Partition function of an Ising spin glass on a prism over a 9-gon

Spins σ = ±1 on sites a to r have H = −ΣJσσ′ over 27 bonds.
J = 1: ab, ai, aj, bc, bk, de, dm, ef, fg, gp, hq, jk, kl, no, op, pq, qr
J = −1: cd, cl, en, fo, gh, hi, ir, jr, lm, mn
Bound ln Z at kT = 2.

Bounds are rounded outwards (lower ones down, upper ones up), and the gaps between them come from the printed numbers.

As a trial state, keep only the tree ab, aj, bk, cd, de, ef, en, fo, gh, hi, hq, ir, jr, kl, lm, mn, op. Correlations multiply along it, with t = tanh(1/2) = 0.4621, so the other bonds' J⟨σσ⟩ are: ai via jr, t³; bc via klmned, t⁷; cl via denm, −t⁵; dm via en, t³; fg via enmlkbajrih, −t¹²; gp via hirjabklmnefo, t¹⁴; jk via ab, t³; no via ef, t³; pq via ofenmlkbajrih, −t¹⁴; qr via hi, t³. Gibbs–Bogoliubov adds (5t³ − t⁵ + t⁷ − t¹²)/T to 18 ln 2 + 17 ln cosh(1/2), so ln Z ≥ 14.756. Retuning the tree's correlations gives 14.916, with aj moving most, to 0.73.

If a random tree contains each bond with probability ρ, then H is the mean of tree models with couplings J/ρ, and convexity bounds ln Z from above. With the two trees
ab, ai, aj, cd, cl, de, ef, en, fg, fo, gh, hi, hq, jr, kl, lm, pq
ab, bc, bk, cd, dm, ef, fo, gp, hq, ir, jk, kl, mn, no, op, pq, qr
equally likely, ln Z ≤ 18 ln 2 + 7 ln cosh(1/2) + 10 ln cosh(1) ≤ 17.656. Over all 632,025 spanning trees, ρ is the effective resistance: 153/265 on aj, bk, cl, dm, en, fo, gp, hq, ir; about 0.66 on ab, ai, bc, cd, de, ef, fg, gh, hi, jk, jr, kl, lm, mn, no, op, pq, qr. The unrounded values give 17.364.

Any n sites can hold Σρ ≤ n − 1, and within that limit the best ρ evens out |J|/ρ. The densest part is the whole graph, with Σ|J| = 27 for 17 tree bonds. So ln Z ≤ 18 ln 2 + 17 ln cosh(27/34) ≤ 17.354, whatever the signs.

Splitting Z by the relative signs of some spins merges them into one, which feels the sum of their fields. Each line bounds one branch's ln Z with its own best ρ, after any constant ΣJσσ′/T among the merged spins.
b = l: field a + 2k − m; 17 ln 2 + ln cosh(1) + 14 ln cosh(11/14) + ln cosh(1/2) ≤ 16.276
b = −l: field a + 2c + m; 17 ln 2 + ln cosh(1) + 14 ln cosh(11/14) + ln cosh(1/2) ≤ 16.276
b = l = d: field a − c + e + 2k; 16 ln 2 + ln cosh(1) + 12 ln cosh(19/24) + 2 ln cosh(1/2) ≤ 15.188
b = l = −d: field a + c − e + 2k − 2m; 16 ln 2 + 2 ln cosh(1) + 12 ln cosh(5/6) + ln cosh(1/2) ≤ 15.837
b = −l = d: field a + c + e + 2m; 16 ln 2 + ln cosh(1) + 12 ln cosh(19/24) + 2 ln cosh(1/2) ≤ 15.188
b = −l = −d: field a + 3c − e; 16 ln 2 + ln cosh(3/2) + 12 ln cosh(3/4) + 2 ln cosh(1/2) ≤ 15.286
b = l = d = j: field 2a − c + e + 3k − r; 15 ln 2 + ln cosh(3/2) + ln cosh(1) + 10 ln cosh(4/5) + 2 ln cosh(1/2) ≤ 14.835
b = l = d = −j: field −c + e + k + r; 15 ln 2 + 10 ln cosh(3/4) + 4 ln cosh(1/2) ≤ 13.461
b = l = −d = j: field 2a + c − e + 3k − 2m − r; 15 ln 2 + ln cosh(3/2) + 2 ln cosh(1) + 10 ln cosh(17/20) + ln cosh(1/2) ≤ 15.487
b = l = −d = −j: field c − e + k − 2m + r; 15 ln 2 + ln cosh(1) + 10 ln cosh(4/5) + 3 ln cosh(1/2) ≤ 14.099
b = −l = d = j: field 2a + c + e + k + 2m − r; 15 ln 2 + 2 ln cosh(1) + 10 ln cosh(17/20) + 2 ln cosh(1/2) ≤ 14.752
b = −l = d = −j: field c + e − k + 2m + r; 15 ln 2 + ln cosh(1) + 10 ln cosh(4/5) + 3 ln cosh(1/2) ≤ 14.099
b = −l = −d = j: field 2a + 3c − e + k − r; 15 ln 2 + ln cosh(3/2) + ln cosh(1) + 10 ln cosh(4/5) + 2 ln cosh(1/2) ≤ 14.835
b = −l = −d = −j: field 3c − e − k + r; 15 ln 2 + ln cosh(3/2) + 10 ln cosh(3/4) + 3 ln cosh(1/2) ≤ 14.196
The table sums Z over these branches and those of further splits, giving each its own retuned tree for the lower bound. The spins are picked greedily for the upper bound, in an untimed search. Gaps are relative to ln Z − 18 ln 2, which by enumeration is 3.285.
spins merged | ln Z ≥ | ln Z ≤ | gap | time
bl | 15.099 | 16.970 | 57% | 0.2 s
bld | 15.173 | 16.801 | 50% | 0.4 s
bldj | 15.244 | 16.719 | 45% | 0.7 s
bldji | 15.341 | 16.622 | 39% | 1 s
bldjiq | 15.450 | 16.525 | 33% | 2 s
bldjiqg | 15.602 | 16.270 | 20% | 3 s
bldjiqgf | 15.693 | 16.053 | 11% | 5 s

Of nine rings of 4 bonds, bclk, cdml, fgpo and ghqp are frustrated. Enumeration gives the levels −21 (×8), −19 (×50), −17 (×176), −15 (×576), … and ln Z = 15.762. Bethe's choice ρ = 1 gives 15.720. At other temperatures, without branching, ln Z is bounded as follows.
T | tree ≥ | exact | reweighted ≤
8 | 12.61 | 12.69 | 12.81
4 | 13.02 | 13.32 | 13.79
1 | 23.12 | 24.01 | 28.39
1/2 | 43.46 | 44.19 | 54.73